Counting the bound states of the exponential well

In the continuum in three dimensions, H = −∇² + V(r) (ħ = 1, mass ½), with V(r) = −25e^(−r). For E = 0, −2 and −4, limit the number N(ℓ) of levels below E with angular momentum ℓ, and the total Σ(2ℓ + 1)N(ℓ).

Limits and their constants are rounded outwards to the digits shown (lower ones down, upper ones up), before being turned into whole counts. The tables' limits and the percentages come from the printed numbers.

In t = ln r, N(ℓ) counts the levels of −d²/dt² − q below −λ², where λ = ℓ + ½ and q = r²(E − V). At E = 0, q = 25r²e^(−r), which peaks at r ≈ 2.0. As q ≤ 13.54 ≤ 4.5², only ℓ ≤ 3 can count (Hardy). Each nodal interval needs its own share of ∫q₊^p dt, where q₊ = max(q, 0) (Bargmann for p = 1, otherwise Glaser–Martin–Grosse–Thirring):
∫q₊ dt = 25, times 1/2, gives N ≤ 12.50/λ
∫q₊² dt = 1875/8 ≈ 234.38, times 3/16, gives N ≤ 43.95/λ³
∫q₊⁴ dt = 123046875/4096 ≈ 30041, times 945/8192, gives N ≤ 3466/λ⁷
∫√q₊ dt = 10, times 2/π, gives N ≤ 6.37, as V is monotonic (Calogero–Cohn)
Solvable wells in t, with y ∝ r^b, give both limits. Pöschl and Teller's c + Ay/(1 + y)² has ⌈(√(A + b²/4) − 2√(λ² − c))/b − ½⌉ levels. A negative count means none. Interval arithmetic proves:
(a) Aimed at ℓ = 2, y = (r/1.9)^(5/4) allows q ≥ −17.88 + 124y/(1 + y)², so N ≥ ⌈8.422 − 8√(λ² + 17.88)/5⌉.
(b) Aimed at ℓ = 0, y = (r/1.6)² allows q ≥ −1.4 + 52y/(1 + y)², so N ≥ ⌈3.140 − √(λ² + 1.4)⌉.
(c) Aimed at ℓ = 2, y = (r/1.9)^(5/2) allows q ≤ 3.15 + 44y/(1 + y)², so N ≤ ⌈2.200 − 4√(λ² − 3.15)/5⌉ for λ² > 3.15.
(d) Aimed at ℓ = 0, y = (r/1.8)² allows q ≤ 0.11 + 60y/(1 + y)², so N ≤ ⌈3.406 − √(λ² − 0.11)⌉.
The table has the three integral limits that depend on λ, which are to be rounded down, and the lettered ones, which are to be rounded up. Then come the range that all the limits prove, Calogero and Cohn's included, and the true N from a validated node count.
ℓ | p=1 | p=2 | p=4 | (a) | (b) | (c) | (d) | proved | N
0 | 25.0 | 352 | 444000 | 1.60 | 1.85 | none | 3.04 | 2–4 | 3
1 | 8.34 | 13.1 | 203 | 1.24 | 1.22 | none | 1.95 | 2 | 2
2 | 5.00 | 2.82 | 5.68 | 0.56 | 0.37 | 0.80 | 0.93 | 1 | 1
3 | 3.58 | 1.03 | 0.54 | −0.37 | −0.56 | −0.21 | −0.07 | 0 | 0
The total, 14, is bracketed by 2 + 6 + 5 = 13 and 4 + 6 + 5 = 15. For ℓ ≤ 3, Bargmann alone allows 95, and all the integrals 34. Numerically, as λ rises from ½, N drops at λ ≈ 1.027, 2.155 and 3.201. These have Σλ ≈ 6.383 and Σλ³ ≈ 43.890, which are 51% and 99.9% of their Lieb–Thirring limits, 12.50 and 43.95.

At E = −2, q = 25r²e^(−r) − 2r², which peaks at r ≈ 1.4 and vanishes at 2.53. As q ≤ 8.17 ≤ 3.5², only ℓ ≤ 2 can count. The integrals are about 11.569, 65.868, 3095.4 and 5.9599, so N ≤ 5.785/λ, 12.36/λ³, 357.1/λ⁷ and 3.80.
Morse's c + A(2y − y²) has ⌈(√A − √(λ² − c))/|b| − ½⌉ levels.
(a) Aimed at ℓ = 0, y = (r/1.4)^(5/4) allows q ≥ −0.9 + 8.7(2y − y²), so N ≥ ⌈1.859 − 4√(λ² + 0.9)/5⌉.
(b) Aimed at ℓ = 2, y = (r/1.3)^(5/2) allows q ≤ 1.09 + 28.8y/(1 + y)², so N ≤ ⌈1.705 − 4√(λ² − 1.09)/5⌉ for λ² > 1.09.
(c) Aimed at ℓ = 0, y = (r/1.1)^(5/2) allows q ≤ 0.22 + 38.4y/(1 + y)², so N ≤ ⌈2.029 − 4√(λ² − 0.22)/5⌉.
ℓ | p=1 | p=2 | p=4 | (a) | (b) | (c) | proved | N
0 | 11.6 | 98.9 | 45800 | 1.001 | none | 1.90 | 2 | 2
1 | 3.86 | 3.67 | 20.91 | 0.43 | 0.85 | 0.89 | 1 | 1
2 | 2.32 | 0.80 | 0.59 | −0.29 | −0.11 | 0.07 | 0 | 0
The total is exactly 2 + 3 = 5.

At E = −4, q = 25r²e^(−r) − 4r², which peaks at r ≈ 1.1 and vanishes at 1.83. As q ≤ 5.24 ≤ 2.5², only ℓ ≤ 1 can count. The integrals are about 6.9530, 25.163, 483.56 and 4.5280, so N ≤ 3.477/λ, 4.719/λ³, 55.79/λ⁷ and 2.89.
(a) Aimed at ℓ = 0, y = (r/1.1)^(3/2) allows q ≥ −0.14 + 5.3(2y − y²), so N ≥ ⌈1.034 − 2√(λ² + 0.14)/3⌉.
(b) Aimed at ℓ = 1, y = (r/0.96)³ allows q ≤ 0.84 + 19.2y/(1 + y)², so N ≤ ⌈1.044 − 2√(λ² − 0.84)/3⌉ for λ² > 0.84.
(c) Aimed at ℓ = 0, y = (r/0.88)^(5/2) allows q ≤ 0.12 + 23.6y/(1 + y)², so N ≤ ⌈1.507 − 4√(λ² − 0.12)/5⌉.
ℓ | p=1 | p=2 | p=4 | (a) | (b) | (c) | proved | N
0 | 6.96 | 37.8 | 7150 | 0.61 | none | 1.22 | 1–2 | 1
1 | 2.32 | 1.40 | 3.27 | 0.003 | 0.26 | 0.34 | 1 | 1
The total, 4, is bracketed by 1 + 3 = 4 and 2 + 3 = 5.